Ground-state phase diagram of the hard-core lattice gas on the simple cubic lattice

The infinite simple cubic lattice consists of the integer points (x, y, z), with metric R² = x² + y² + z². Each site has an occupation n = 0 or 1, and H = Σ V nᵢnⱼ − Σ μ nᵢ, counting each pair once, with couplings labelled by symmetry class. No two particles may form a pair of class 1.

class | R² | example | pairs per site
1 | 1 | (0,0,0) to (1,0,0) | 3
2 | 2 | (0,0,0) to (1,1,0) | 6
3 | 3 | (0,0,0) to (1,1,1) | 4

Bound the ground-state energy per site, E₀, for all real V₂, V₃ and μ.

With spatial averages θ = ⟨n⟩ and P = ⟨nᵢnⱼ⟩, the energy per site is E = −μθ + 6V₂P₂ + 4V₃P₃. An inequality that holds in every state of a small cluster can be averaged over all the cluster's symmetry images. That makes it a linear constraint on these moments in any configuration, periodic or not. Below, a, b, c, … are the values on a cluster's sites, in order, and brackets give the classes of their pairs.

On the right triangle a (0,0,0), b (1,1,0), c (0,0,1) [ac excluded; ab in class 2; bc in 3], the integer N = a−b+c has ⟨N⟩ = θ and ⟨N²⟩ = 3θ − 2P₂ − 2P₃, so N(N−1) ≥ 0 gives L₁ = θ − P₂ − P₃ ≥ 0.
On the square a (0,0,0), b (1,0,0), c (0,1,0), d (1,1,0) [ab, ac, bd, cd excluded; ad, bc in 2], N = a+b+c+d has ⟨N⟩ = 4θ and ⟨N²⟩ = 4θ + 4P₂, so (N−1)(N−2) ≥ 0 gives L₂ = 1 − 4θ + 2P₂ ≥ 0.
On the cube a (0,0,0), b (1,0,0), c (0,1,0), d (1,1,0), e (0,0,1), f (1,0,1), g (0,1,1), k (1,1,1) [ab, ac, ae, bd, bf, cd, cg, dk, ef, eg, fk, gk excluded; ad, af, ag, bc, be, bk, ce, ck, df, dg, ek, fg in 2; ak, bg, cf, de in 3], N = a+b+c+d+e+f+g+k has ⟨N⟩ = 8θ and ⟨N²⟩ = 8θ + 24P₂ + 8P₃, so (N−1)(N−2) ≥ 0 gives L₃ = 1 − 8θ + 12P₂ + 4P₃ ≥ 0.
On the sites of L₃, N = a+b+c+d+e+f+g+k has ⟨N⟩ = 8θ and ⟨N²⟩ = 8θ + 24P₂ + 8P₃, so (N−2)(N−3) ≥ 0 gives L₄ = 3 − 16θ + 12P₂ + 4P₃ ≥ 0.

These, with the obvious P₂ ≥ 0 and P₃ ≥ 0, enclose a polytope with 6 vertices. As E is linear, its least value at a vertex bounds E₀ from below.

vertex | k with Lₖ = 0 | θ | P₂ | P₃ | E
I | 1 | 0 | 0 | 0 | 0
II | 1, 2 | 1/2 | 1/2 | 0 | (6V₂ − μ)/2
III | 3, 4 | 1/4 | 1/12 | 0 | (2V₂ − μ)/4
IV | 1, 2, 3, 4 | 1/4 | 0 | 1/4 | (4V₃ − μ)/4
V | 2, 4 | 3/8 | 1/4 | 0 | (12V₂ − 3μ)/8
VI | 3 | 1/8 | 0 | 0 | −μ/8

Periodic structures realize these:
I: the empty lattice.
II: particles only where x + y + z ≡ 0 mod 2 (2-site cell, rock-salt order).
III: particles only where 2x + 2y + z ≡ 0 mod 4 (4-site cell, space group I4/mmm).
IV: particles only at (0,0,0), with periods (1,1,1), (1,−1,1), (−1,1,1) (4-site cell, space group Im-3m).
V: particles only at (0,0,0), (1,1,0), (1,0,1), with periods (2,0,0), (0,2,0), (0,0,2) (8-site cell, space group Pm-3m).
VI: particles only at (0,0,0), with periods (2,0,0), (0,2,0), (0,0,2) (8-site cell, space group Pm-3m).

As all 6 are realized, the bound is always exact. A realized vertex is a ground state wherever no adjacent vertex (in brackets) is lower:
I: 6V₂ ≥ μ (II), 4V₃ ≥ μ (IV), μ ≤ 0 (VI).
II: μ ≥ 6V₂ (I), 4V₃ + μ ≥ 12V₂ (IV), μ ≥ 12V₂ (V).
III: 2V₃ ≥ V₂ (IV), 8V₂ ≥ μ (V), μ ≥ 4V₂ (VI).
IV: μ ≥ 4V₃ (I), 12V₂ ≥ 4V₃ + μ (II), V₂ ≥ 2V₃ (III), 12V₂ ≥ 8V₃ + μ (V), μ ≥ 8V₃ (VI).
V: 12V₂ ≥ μ (II), μ ≥ 8V₂ (III), 8V₃ + μ ≥ 12V₂ (IV).
VI: μ ≥ 0 (I), 4V₂ ≥ μ (III), 8V₃ ≥ μ (IV).

The last table starts from the box in which each moment has its own range, and admits the Lₖ by cluster size. It counts the region's vertices and those that a structure realizes. The searches whose results were kept took 0.03 s, with candidate clusters and inequalities already listed.

inequalities | vertices | realized | relative volume
none | 8 | 1 | 230
up to 3 sites | 4 | 1 | 38.4
up to 4 sites | 4 | 3 | 1.20
up to 8 sites | 6 | 6 | 1.00